First stop band for sound in a laminate of four layers

Longitudinal waves cross an infinite laminate of period 1, obeying −(p u′)′ = λ w u with λ = (2πν)². Its layers have thicknesses d = 0.1, 0.2, 0.5 and 0.2, moduli p = 4, 5, 2 and 10, and densities w = 1.5, 1, 1 and 2. Bound the frequencies ν₁ and ν₂ at the edges of the first gap.

Bounds are rounded outwards (lower ones down, upper ones up). Percentages come from the printed numbers, and those after “at least” are rounded down.

The edges are the two lowest antiperiodic eigenvalues λⱼ = 1/xⱼ, and by Hadamard's theorem the period's transfer matrix has (2 + tr T)/4 = Π(1 − λxⱼ). A layer with r = d/p, m = wd and φ² = λrm multiplies (u, pu′) by [[cos φ, r sin φ/φ], [−λm sin φ/φ, cos φ]]. The running product T is a power series with exact rational coefficients, shown here cut short and rounded:

through layer | r | m | T₁₁ | T₁₂ | T₂₁ | T₂₂
1 | 0.025 | 0.15 | 1 − 0.001875λ + 5.8594×10⁻⁷λ² | 0.025 − 1.5625×10⁻⁵λ | −0.15λ + 9.3750×10⁻⁵λ² | 1 − 0.001875λ + 5.8594×10⁻⁷λ²
2 | 0.04 | 0.2 | 1 − 0.011875λ + 2.2503×10⁻⁵λ² | 0.065 − 0.00024396λ | −0.35λ + 0.0013354λ² | 1 − 0.010875λ + 2.0544×10⁻⁵λ²
3 | 0.25 | 0.5 | 1 − 0.161875λ + 0.0035725λ² | 0.315 − 0.012234λ | −0.85λ + 0.039565λ² | 1 − 0.105875λ + 0.0021503λ²
4 | 0.02 | 0.4 | 1 − 0.182875λ + 0.0050366λ² | 0.335 − 0.015638λ | −1.25λ + 0.10825λ² | 1 − 0.235875λ + 0.0076379λ²

The full, unrounded product has
(2 + tr T)/4 ≈ 1 − 0.1046875 λ + 0.00316864 λ² − 3.77469×10⁻⁵ λ³ + 2.39195×10⁻⁷ λ⁴ − 9.39760×10⁻¹⁰ λ⁵ + …

The xⱼ are the Green's operator's eigenvalues, all positive, and Newton's identities give its traces sₙ = Σ xⱼⁿ:
s₁ = Σr Σm/4 = 0.335×1.25/4 = 0.1046875
s₂ ≈ 0.1046875 s₁ − 0.00316864 × 2 ≈ 0.00462219
s₃ ≈ 0.1046875 s₂ − 0.00316864 s₁ + 3.77469×10⁻⁵ × 3 ≈ 0.000265409
s₄ ≈ 0.1046875 s₃ − 0.00316864 s₂ + 3.77469×10⁻⁵ s₁ − 2.39195×10⁻⁷ × 4 ≈ 1.61338×10⁻⁵
s₅ ≈ 0.1046875 s₄ − 0.00316864 s₃ + 3.77469×10⁻⁵ s₂ − 2.39195×10⁻⁷ s₁ + 9.39760×10⁻¹⁰ × 5 ≈ 1.00215×10⁻⁶

Since x₁ ≤ s₁, ν₁ ≥ 0.491 (Lyapunov, Krein). The ratio sₙ/sₙ₋₁ bounds x₁ from below, being a weighted mean of the xⱼ. Likewise the roots of (s₃ − xs₂)(s₅ − xs₄) = (s₄ − xs₃)² are Ritz values, and bound x₁ and x₂ from below. From these s₂ to s₅, x² − 0.084731x + 0.0013748 ≈ 0, so x₁ ≥ 0.062860 and x₂ ≥ 0.0218. Each leaves less of s₅ for the other: x₁⁵ + x₂⁵ ≤ s₅, with x₂ ≤ x₁, gives x₁ ≤ 0.063061 and x₂ ≤ 0.0291. The exact traces confirm all four. Without rounding, in terms of ν = 1/(2π√x), and ending at other traces, against a true gap of about 0.3779 (uncertified, from the roots of 2 + tr T):

last trace | ν₁ | ν₂ | share of the gap proved
1 | ≥ 0.491 | ≥ 0.695 | none
2 | [0.610, 0.758] | ≥ 0.725 | none
3 | [0.627, 0.665] | ≥ 0.773 | 28.6%
4 | [0.6322, 0.6416] | [0.832, 1.557] | 50.4%
5 | [0.6337, 0.6348] | [0.934, 1.077] | 79.2%
6 | [0.634037, 0.634111] | [0.992, 1.023] | 94.7%
7 | [0.6340574, 0.6340625] | [1.0081, 1.0137] | 99.0%
8 | [0.6340588, 0.6340593] | [1.0112, 1.0123] | 99.8%
9 | [0.6340589, 0.6340590] | [1.01179, 1.01199] | 99.96%

Nine traces take 21 ms and forbid 0.6340590 < ν < 1.01179, a band 46% as wide as its central frequency. By their upper bounds, the two edges supply at least 60% and 23% of s₁, and 94% and 5.7% of s₃. The travel time is Σ√(rm) ≈ 0.0612 + 0.0894 + 0.354 + 0.0894, so Bragg's condition gives ν ≈ 0.842, inside the gap.